Three lower bounds compared for a quartic-plus-sextic potential on the line

A particle on the line has H = −d²/dx² + V with V = x⁶ + 2x⁴ (ħ²/2m = 1). E₀ is its lowest energy among odd states. Bound E₀ by a solvable potential, by a factorization and by Temple's inequality.

Bounds are rounded outwards (lower ones down, upper ones up), and energy variances are rounded up. Gaps, percentages and ratios of misses come from the rounded numbers as printed.

Writing ψ = xf(|x|) makes f a radial function in 3 dimensions, with ∇²f = f″ + 2f′/x and weight x². Below, x stands for |x|.

The harmonic potential V₀ = 4x² has levels eₙ = 2(4n + 3). Since
  V − V₀ + 3/2 = x⁶ + 2x⁴ − 4x² + 3/2 = (x² − 2/3)²(x² + 10/3) + 1/54 ≥ 0
min–max gives E₀ ≥ 6 − 3/2 = 9/2.

For real W(x), integrating ‖f′ + Wf‖² by parts gives H = A†A + U, with A = d/dx + W and U = V + div W − W², where div W = W′ + 2W/x (it is enough to treat f that vanish near x = 0). As A†A ≥ 0, E₀ ≥ inf U, and a number lies under U if the difference can be written with no negative term. With W = bx³ + ax, U = (1 − b²)x⁶ + (2 − 2ab)x⁴ + (5b − a²)x² + 3a, and inf U is largest near a = 1.85 and b = 0.761. For W = 3x³/4 + 37x/20,
  div W = 15x²/4 + 111/20 and W² = 9x⁶/16 + 111x⁴/40 + 1369x²/400
  U = 7x⁶/16 − 31x⁴/40 + 131x²/400 + 111/20
  U − 11071/2000 = 7x⁶/16 − 31x⁴/40 + 131x²/400 + 29/2000 = (x² − 9/10)²(7x²/16 + 1/640) + (7/640)(x² − 11/10)² ≥ 0
so E₀ ≥ 11071/2000 > 5.535.

Let E₁ be the next level in this sector. The harmonic potential V₀ = 9x² has levels eₙ = 3(4n + 3). Since
  V − V₀ + 25/4 = x⁶ + 2x⁴ − 9x² + 25/4 = x²(x² − 1)² + 4(x² − 5/4)² ≥ 0
min–max gives E₁ ≥ 21 − 25/4 = 59/4. If E₁ ≥ ρ, then (H − E₀)(H − ρ) ≥ 0, so a state of mean energy η < ρ and variance σ² gives Temple's bounds η − σ²/(ρ − η) ≤ E₀ ≤ η.

For f = φ = e^(−3x²/2), (H − 9)f = (x⁶ + 2x⁴ − 9x²)φ. Averaging over the normalized φ², ⟨xⁿ⁺²⟩/⟨xⁿ⟩ = (n + 3)/6, so ⟨x²⟩ = 1/2, ⟨x⁴⟩ = 5/12, ⟨x⁶⟩ = 35/72, ⟨x⁸⟩ = 35/48, ⟨x¹⁰⟩ = 385/288 and ⟨x¹²⟩ = 5005/1728. Then
  (f, (H − 9)f) = ⟨x⁶ + 2x⁴ − 9x²⟩ = 35/72 + 5/6 − 9/2 = −229/72
  ‖(H − 9)f‖² = ⟨x¹² + 4x¹⁰ − 14x⁸ − 36x⁶ + 81x⁴⟩ = 5005/1728 + 385/72 − 245/24 − 35/2 + 135/4 = 24685/1728
so η = 9 − 229/72 = 419/72 and σ² = 24685/1728 − (229/72)² < 4.17. Thus E₀ ≥ 419/72 − 4.17/(59/4 − 419/72) > 5.352.

So 5.535 ≤ E₀ ≤ 5.820, a gap of 5.1% of the height above the bottom of the well. Numerically (uncertified) E₀ ≈ 5.6053. On the same scale the lower bounds 4.500, 5.535 and 5.352 miss it by 20%, 1.3% and 4.5%, and the upper by 3.8%. Here the factorization comes 0.2533/0.0703 ≈ 3.6 times closer than Temple's inequality.